Sturmian bounds for H₅⁴⁺ as an uneven chain

Nuclei 1–5, each of charge 1, are fixed on the z axis at 0, 0.8, 2, 3.6 and 4.4. An electron in ℝ³, at distances r₁, …, r₅ from them, has H = −½Δ − 1/r₁ − … − 1/r₅ in atomic units. We enclose its ground energy E.

Bounds are rounded outwards (lower ones down, upper ones up), and the ratios Mv/v up for E's lower bound and down for its upper one. Gaps and percentages of −E come from the printed bounds.

The point group is C∞v, and no two sites are equivalent. The table gives the distances Rᵢⱼ, the potential of the other charges Zⱼ, and ⟨H⟩ (rounded up) in each nucleus's own 1s orbital. Distances, overlaps and matrices are shown rounded, but used unrounded.
site | to 1 | to 2 | to 3 | to 4 | to 5 | Σ Zⱼ/Rᵢⱼ | 1s energy
1 | 0 | 0.8 | 2 | 3.6 | 4.4 | 2.26 | −2.27
2 | 0.8 | 0 | 1.2 | 2.8 | 3.6 | 2.72 | −2.59
3 | 2 | 1.2 | 0 | 1.6 | 2.4 | 2.38 | −2.60
4 | 3.6 | 2.8 | 1.6 | 0 | 0.8 | 2.51 | −2.48
5 | 4.4 | 3.6 | 2.4 | 0.8 | 0 | 2.17 | −2.20
Site 3 gives E ≤ −2.60, and merging all 5 units of charge gives E ≥ −12.5.

In the inner product of −½Δ + k²/2, k/rᵢ = Σₙ Pᵢₙ/n, where Pᵢₙ projects on the n² Sturmians of shell n about site i (hydrogen orbitals, all with exponent k). So H ≥ −k²/2 exactly when K = Σ ZᵢPᵢₙ/n is at most k (Birman–Schwinger). Past shell N, replacing 1/n by 1/(N+1) raises K and gives a lower bound on E, while replacing it by 0 gives an upper bound. As Σₙ Pᵢₙ = 1, either leaves a finite matrix.

For N = 1, K ≤ 2.5 + ½Σ ZᵢPᵢ₁, and that sum's nonzero eigenvalues are those of Mᵢⱼ = S(Rᵢⱼ)Zⱼ, with the overlap S(R) = (1+kR)e^(−kR). For a positive v, the top one lies between the least and greatest (Mv)ᵢ/vᵢ (Collatz–Wielandt). At k = 3.2, S(0.8) = 0.275, S(1.2) = 0.104, S(1.6) = 0.037, S(2) = 0.012, S(2.4) = 0.0040, S(2.8) = 0.0013 and the rest are under 0.0005. Here are M and a v:
M | 1 | 2 | 3 | 4 | 5 | v | Mv/v
1 | 1 | 0.275 | 0.012 | <0.001 | <0.001 | 1 | 1.288
2 | 0.275 | 1 | 0.104 | 0.001 | <0.001 | 1 | 1.381
3 | 0.012 | 0.104 | 1 | 0.037 | 0.004 | 1 | 1.157
4 | <0.001 | 0.001 | 0.037 | 1 | 0.275 | 1 | 1.314
5 | <0.001 | <0.001 | 0.004 | 0.275 | 1 | 1 | 1.280
So K ≤ 2.5 + 1.381/2 ≤ 3.2, and E ≥ −5.12.
For the upper bound, K ≥ Σ ZᵢPᵢ₁. At k = 1.8, S(0.8) = 0.578, S(1.2) = 0.364, S(1.6) = 0.218, S(2) = 0.126, S(2.4) = 0.071, S(2.8) = 0.039, S(3.6) = 0.011 and S(4.4) = 0.0032. Here are M and a v:
M | 1 | 2 | 3 | 4 | 5 | v | Mv/v
1 | 1 | 0.578 | 0.126 | 0.011 | 0.003 | 14 | 1.839
2 | 0.578 | 1 | 0.364 | 0.039 | 0.011 | 17 | 1.810
3 | 0.126 | 0.364 | 1 | 0.218 | 0.071 | 14 | 1.805
4 | 0.011 | 0.039 | 0.218 | 1 | 0.578 | 12 | 1.804
5 | 0.003 | 0.011 | 0.071 | 0.578 | 1 | 10 | 1.816
So K reaches 1.804 ≥ 1.8, and E ≤ −1.62.

More shells, with k tuned, give these bounds in interval arithmetic. Only functions invariant under C∞v are needed, as the ground state is positive.
N | functions | tail 5/(N+1) | lower | upper | gap/(−E) | time
1 | 5 | 5/2 | −4.98 | −1.63 | 113% | 50 ms
2 | 15 | 5/3 | −3.64 | −2.13 | 51% | 40 ms
3 | 30 | 5/4 | −3.24 | −2.51 | 25% | 40 ms
4 | 50 | 1 | −3.09 | −2.73 | 12% | 40 ms
6 | 105 | 5/7 | −3.005 | −2.911 | 3.2% | 60 ms
8 | 180 | 5/9 | −2.989 | −2.952 | 1.2% | 80 ms
12 | 390 | 5/13 | −2.9807 | −2.9711 | 0.32% | 0.3 s
16 | 680 | 5/17 | −2.9790 | −2.9750 | 0.13% | 0.8 s
20 | 1050 | 5/21 | −2.9784 | −2.9763 | 0.071% | 1.9 s
From N = 12 to 20 the gap falls like N^−3.0. The upper bound passes site 3's −2.60 by N = 4. An uncertified Ritz calculation in 251 Gaussians gives −2.9776.

A cut only misprices the weight beyond it. Here, uncertified, are the N = 20 trial state's weights ⟨Pᵢₙ⟩ in percent, the Gaussians' ⟨1/rᵢ⟩ = −∂E/∂Zᵢ, and the same derivative of the N = 2 lower bound.
site | n=1 | 2 | 3 | 4 | 5 | 6 | 7 | n>7 | ⟨1/rᵢ⟩ | at N=2
1 | 22.7 | 29.7 | 21.6 | 11.2 | 6.2 | 3.3 | 1.7 | 3.6 | 0.817 | 1.53
2 | 50.9 | 24.1 | 13.6 | 4.4 | 3.1 | 1.3 | 0.8 | 1.8 | 1.14 | 1.78
3 | 38.5 | 29.6 | 21.1 | 4.4 | 4.0 | 0.4 | 0.6 | 1.4 | 1.02 | 1.02
4 | 12.3 | 11.6 | 20.1 | 21.7 | 16.0 | 7.2 | 3.6 | 7.5 | 0.587 | 0.815
5 | 4.7 | 8.1 | 11.2 | 16.0 | 20.5 | 16.1 | 8.5 | 14.9 | 0.424 | 0.790
So ⟨−½Δ⟩ ≈ −2.978 + 0.817 + 1.14 + 1.02 + 0.587 + 0.424 ≈ 1.0. Cutting only some sites from 16 shells to 2 drops the lower bound from −2.979 to −3.230 for {5} (8.4% of −E), −3.149 for {4} (5.7%), −3.091 for {1} (3.8%), −3.034 for {2} (1.8%) and −3.008 for {3} (0.97%).

Taking one nucleus away, with the others fixed, releases its repulsion less the rise in E:
removed | N | new E | repulsion lost | net energy released
1 | 16 | [−2.4929, −2.4904] | [2.2550, 2.2551] | [1.7670, 1.7717]
2 | 16 | [−2.3836, −2.3794] | [2.7182, 2.7183] | [2.1192, 2.1256]
3 | 16 | [−2.1746, −2.1687] | 2.375 | [1.5653, 1.5733]
4 | 16 | [−2.5458, −2.5419] | [2.5099, 2.5100] | [2.0734, 2.0795]
5 | 16 | [−2.6424, −2.6400] | [2.1717, 2.1718] | [1.8333, 1.8379]
Losing nucleus 2 provably releases most among these.